How much do the electrons of Cf⁺ repel?

The californium ion Cf⁺ has 97 electrons and a fixed nucleus, with H = Σᵢ(−½∇ᵢ² − 98/rᵢ) + W (continuum, nonrelativistic, atomic units), where W sums 1/rᵢⱼ over 4656 pairs. Bound ⟨W⟩ and ⟨Σ1/rᵢ⟩ in an exact ground state, of energy E.

Bounds are rounded outwards (lower ones down, upper ones up). The gap and percentages come from the printed numbers.

The Hartree–Fock determinant [Rn] 5f¹¹ ⁴I° gives E ≤ −29817. So for any number t, a lower bound L on H + tW gives, in the ground state, t⟨W⟩ ≥ L − E ≥ L + 29817. Smearing the 97 electrons to Gaussians of width s lowers their repulsion, and their difference from a screening charge (charges q shaped like exp(−r²/a²)) has a positive Coulomb energy. Dropping that square gives Onsager's inequality W ≥ Σᵢu(rᵢ) − D, with u(r) = maxₛ[Σq erf(r/√(a² + s²))/r − 1/(√(2π)s)] and D = ΣΣqq′/√(π(a² + a′²)). That leaves independent electrons, whose lowest levels we add up. At t = 0, (q, a) = (3.8, 0.022), (15.7, 0.08), (38.8, 0.25), (36.7, 0.81) gives D ≤ 11538.10 (the unrounded sum of self-energies near 262, 1229, 2402, 663 and cross terms near 811, 663, 194, 2619, 799, 1895). At a few radii, with one term for each Gaussian and the smeared electron's self-energy last, adding the terms as rounded:

r | best s | u(r) | screened charge 98 − ru
0.01 | 0.011 | 165 + 218 + 175 + 51 − 36 = 573 | 92.3
0.03 | 0.016 | 112 + 208 + 174 + 51 − 25 = 520 | 82.4
0.1 | 0.034 | 38.0 + 140.7 + 164.9 + 50.8 − 11.7 = 382.7 | 59.7
0.3 | 0.082 | 12.7 + 52.3 + 115.5 + 48.7 − 4.9 = 224.3 | 30.7
1 | 0.28 | 3.80 + 15.70 + 38.79 + 33.07 − 1.42 = 89.94 | 8.1
3 | 1.2 | 1.27 + 5.23 + 12.93 + 12.19 − 0.33 = 31.29 | 4.1

Lower bounds on the filled levels of −½∇² − 98/r + u are 1s² −4243.45, 2s² −750.99, 2p⁶ −730.14, 3s² −195.51, 3p⁶ −184.71, 3d¹⁰ −163.95, 4s² −51.68, 4p⁶ −46.48, 4d¹⁰ −36.63, 4f¹⁴ −22.92, 5s² −11.86, 5p⁶ −9.72, 5d¹⁰ −5.88, 6s² −2.26, 6p⁶ −1.72, 5f¹¹ −1.35, so E ≥ −18748.45 − 11538.10 ≥ −30287. That gap, 470 or 1.6% of the upper bound's size, gets divided by t, so t can't be small, while a large t distorts the atom.

The ground state's kinetic energy is |E| (virial theorem), so rescaling it gives the sharper 2|E| − t⟨W⟩ ≤ 2√(|E||L|). As |E| − √(|E||L|) grows with |E| here, 29817 may stand for |E|. The table shows both versions.

t | L | ⟨W⟩, plain | ⟨W⟩, rescaled
−1 | −45523 | ≤ 15706 | ≤ 14051
−0.7 | −40128 | ≤ 14730 | ≤ 13639
−0.5 | −36901 | ≤ 14168 | ≤ 13414
−0.3 | −33987 | ≤ 13900 | ≤ 13446
−0.2 | −32665 | ≤ 14240 | ≤ 13916
−0.15 | −32037 | ≤ 14800 | ≤ 14535
−0.07 | −31077 | ≤ 18000 | ≤ 17814
0.07 | −29555 | ≥ 3742 | ≥ 3751
0.15 | −28792 | ≥ 6833 | ≥ 6893
0.2 | −28345 | ≥ 7360 | ≥ 7453
0.3 | −27518 | ≥ 7663 | ≥ 7817
0.5 | −26107 | ≥ 7420 | ≥ 7666
0.7 | −24961 | ≥ 6937 | ≥ 7245

At t = −0.5, with u and D multiplied by 0.5, (q, a) = (2.3, 0.017), (10, 0.054), (30.1, 0.15), (54.2, 0.37) gives 0.5D ≤ 8086.25 (the unrounded sum of self-energies near 62.1, 369, 1205, 1584 and cross terms near 229, 259, 190, 1065, 818, 2305) and, per electron, the lower bounds 1s² −4472.40, 2s² −930.41, 2p⁶ −918.72, 3s² −326.50, 3p⁶ −319.84, 3d¹⁰ −307.09, 4s² −146.18, 4p⁶ −142.40, 4d¹⁰ −135.16, 4f¹⁴ −124.96, 5s² −79.18, 5p⁶ −77.09, 5d¹⁰ −73.14, 5f¹⁴ −67.68, 5g⁵ −61.14, so H + tW ≥ −28814.20 − 8086.25 ≥ −36901. Hence ⟨W⟩ ≤ 2(29817 − √(29817 × 36901))/(−0.5) ≤ 13414.

At t = 0.3, with u and D multiplied by 1.3, (q, a) = (4.2, 0.023), (17, 0.089), (36.4, 0.3), (18.7, 1) gives 1.3D ≤ 10875.24 (the unrounded sum of self-energies near 398, 1684, 2291, 181 and cross terms near 1139, 745, 115, 2901, 464, 956) and, per electron, the lower bounds 1s² −4155.74, 2s² −691.88, 2p⁶ −666.18, 3s² −160.88, 3p⁶ −148.33, 3d¹⁰ −124.37, 4s² −33.05, 4p⁶ −27.66, 4d¹⁰ −17.66, 4f¹⁴ −4.38, 5s² −4.34, 5p⁶ −2.63, 5d¹⁰ −0.03, 6s² −0.03, 7 at the edge of the continuum −0.01, 6p⁶ −0.01, 7s² −0.01, 8s² −0.01, so H + tW ≥ −16642.73 − 10875.24 ≥ −27518. Hence ⟨W⟩ ≥ 2(29817 − √(29817 × 27518))/0.3 ≥ 7817.

So 7817 ≤ ⟨W⟩ ≤ 13414, around the determinant's 11147. The width is 50% of that value and 12 times the energy gap, and rescaling removed 10% of the plain interval. The virial theorem also gives 98⟨Σ1/rᵢ⟩ = ⟨W⟩ + 2|E|, so ⟨Σ1/rᵢ⟩ is between (7817 + 59634)/98 ≥ 688 and (13414 + 60574)/98 ≤ 755. The determinant has 2 × 97.4 + 2 × 23.2 + 6 × 23.2 + 2 × 9.2 + 6 × 9.1 + 10 × 9.1 + 2 × 4.2 + 6 × 4.1 + 10 × 4.0 + 14 × 3.8 + 2 × 2.0 + 6 × 1.9 + 10 × 1.7 + 11 × 1.2 + 2 × 0.8 + 6 × 0.7 ≈ 722, subshell by subshell. The ratio of repulsion to nuclear attraction, ⟨W⟩/(⟨W⟩ + 2|E|), lies between 0.114 and 0.184.